Band minimum with Rashba spin–orbit coupling, in an oblique lattice with plane group p1

A spin-½ particle in the infinite plane has H = p² + p₁σy − p₂σx + V, where p₁ and p₂ are the components of −i∇ along ∇x and across it (on the side of ∇y), and

V = −0.3 C₁ − 0.2 C₂ − 0.1 C₃
C₁ = cos x
C₂ = cos y
C₃ = sin(x + y)

The coordinates are the phases bᵢ·r of the cell's reciprocal basis, so ∇² = ∂x² + 0.5∂x∂y + 2∂y², with energies in units of ħ²b₁²/2m. Reciprocal vectors G = (h, j) have integer entries, and |G|² = h² + 0.5hj + 2j². Bound its least energy E₁ over all Bloch vectors. Γ is the point k = 0.

Bounds are rounded outwards (lower ones down, upper ones up), and squared distances are rounded up. Percentages come from the printed numbers.

Term by term V ≥ −(0.3×1 + 0.2×1 + 0.1×1) = −0.6, and subdividing the cell proves V ≥ v = −0.536. First bound E₀, the least energy of p² + V, whose eigenfunction is positive and so fully symmetric.

function | t = p² | mean square
f₁ = 1 | 0 | 1
f₂ = cos x | 1 | 1/2
f₃ = cos y | 2 | 1/2
f₄ = sin y | 2 | 1/2
f₅ = cos(x − y) | 2.5 | 1/2
f₆ = cos(x + y) | 3.5 | 1/2
f₇ = sin(x + y) | 3.5 | 1/2
f₈ = cos 2x | 4 | 1/2
f₉ = sin(2x + y) | 7 | 1/2

C₁f₁ = f₂
C₂f₁ = f₃
C₃f₁ = f₇
Vf₁ = −0.3 f₂ − 0.2 f₃ − 0.1 f₇
C₁f₂ = (1/2) f₁ + (1/2) f₈
C₂f₂ = (1/2) f₅ + (1/2) f₆
C₃f₂ = (1/2) f₄ + (1/2) f₉
Vf₂ = −0.15 f₁ − 0.05 f₄ − 0.1 f₅ − 0.1 f₆ − 0.15 f₈ − 0.05 f₉

Orthogonal to f₁ and f₂, p² + V ≥ t + v ≥ 1 − 0.536 = 0.464. So E = −0.059 is a lower bound if the Schur complement of p² + V − E on f₁ and f₂ is nonnegative. Each other function lowers that by at most the product of its couplings over t + v − E, which leaves [[a, b], [b, c]], with
a = 0.059 − 0.02/1.523 − 0.005/3.023 ≥ 0.0442
c = 0.5295 − 0.00125/1.523 − 0.005/2.023 − 0.005/3.023 − 0.01125/3.523 − 0.00125/6.523 ≥ 0.5211
b = −0.15
As a > 0 and ac ≥ b², E₀ ≥ −0.059. From above, f₁ + u f₂ has energy (−0.3 u + 0.5 u²)/(1 + 0.5 u²), and u = 0.29 gives E₀ ≤ −0.043. More functions give −0.0549 ≤ E₀ ≤ −0.0548.

Without V the least energy is min [p² − |p|] = −0.25, so E₁ ≥ −0.786. Multiplying the minimizing spinor plane wave by that eigenfunction gives E₁ ≤ E₀ − 0.25 ≤ −0.304. Completing squares, H = (p₁ + 0.5σy)² + (p₂ − 0.5σx)² − 0.5 + V. A gauge field, even a matrix one, can't bring the kinetic energy below that of the spinor's modulus, so this diamagnetic inequality gives E₁ ≥ E₀ − 0.5 ≥ −0.555. Or give a share s of p² to the spin terms and the rest to V, and add the two parts' least energies. These rows include the best of s = 0.1, 0.2, …, 0.9:

s | spin part ≥ | lattice part ≥ | E₁ ≥
0.5 | −0.500 | −0.103 | −0.603
0.7 | −0.358 | −0.152 | −0.510
0.9 | −0.278 | −0.275 | −0.553

The equal energies at ±k (time reversal) leave 1/2 of the zone, a polygon with corners (4/31, −16/31), (−4/31, 16/31), (19/31, −14/31), (12/31, 14/31) and (12/31, −17/31). Keep 78 spinor waves, and use H ≥ p² − |p| − 0.536 on the rest, with |p| ≥ |G| − max |k|, in a Schur complement at energy 0.7, to get a lower matrix. Cut the domain into cells, and let μ be the lower matrix's least eigenvalue at k, which is at most the lowest band there. For any point c, μ − |k − c|² is concave in k, so its least value at the corners bounds the whole cell. With rounded entries, eight triangles give E₁ ≥ −0.429:

corners | μ there | c | squared distance to c | least difference
(0, 0), (−4/31, 16/31), (12/31, 14/31) | −0.180, −0.304, −0.316 | (0.14, 0.32) | 0.247, 0.123, 0.112 | −0.428
(4/31, −16/31), (0, 0), (8/31, −1/31) | −0.304, −0.180, −0.276 | (0.19, −0.29) | 0.113, 0.177, 0.147 | −0.423
(4/31, −16/31), (19/31, −14/31), (6/31, −17/62) | −0.304, −0.316, −0.340 | (0.34, −0.4) | 0.084, 0.073, 0.044 | −0.389
(4/31, −16/31), (19/31, −14/31), (12/31, −17/31) | −0.304, −0.316, −0.316 | (0.38, −0.48) | 0.071, 0.060, 0.010 | −0.376
(6/31, −17/62), (19/31, −14/31), (8/31, −1/31) | −0.340, −0.316, −0.276 | (0.43, −0.27) | 0.057, 0.083, 0.123 | −0.399
(8/31, −1/31), (0, 0), (12/31, 14/31) | −0.276, −0.180, −0.316 | (0.32, 0.23) | 0.150, 0.245, 0.111 | −0.427
(8/31, −1/31), (1/2, 0), (12/31, 14/31) | −0.276, −0.311, −0.316 | (0.33, 0.23) | 0.153, 0.116, 0.108 | −0.429
(8/31, −1/31), (19/31, −14/31), (1/2, 0) | −0.276, −0.316, −0.311 | (0.56, −0.23) | 0.140, 0.096, 0.103 | −0.416

Ritz's value at about (0.559, −0.252), found by the bisection below, gives E₁ ≤ −0.367478. The slack is the distance to the best upper bound, as a share of E₀ − E₁ ≈ 0.313. Now bisect the worst cell repeatedly, each half keeping its parent's bound if that is better. Here the corner values and distances aren't rounded.

method | E₁ ≥ | slack | time
diamagnetic | −0.555 | 60% | –
sharing, s = 0.7 | −0.510 | 46% | –
three triangles | −0.840 | 151% | 12 ms
eight triangles | −0.427 | 19% | 41 ms
30 triangles | −0.3736 | 2.0% | 0.2 s
120 triangles | −0.367480 | 0.00064% | 0.8 s

So −0.367480 ≤ E₁ ≤ −0.367478. At Γ the band is at least −0.180, so the minimum isn't there. The spin terms gain between 1.25 and 1.26 times what they do without V. At other couplings:

spin–orbit terms times | E₀ − E₁ | without V | a near-best k
0.5 | [0.072, 0.073] | 0.063 | (0.09, −0.18)
1 | [0.312, 0.313] | 0.250 | (0.56, −0.25)
1.5 | [0.670, 0.671] | 0.563 | (0.59, −0.44)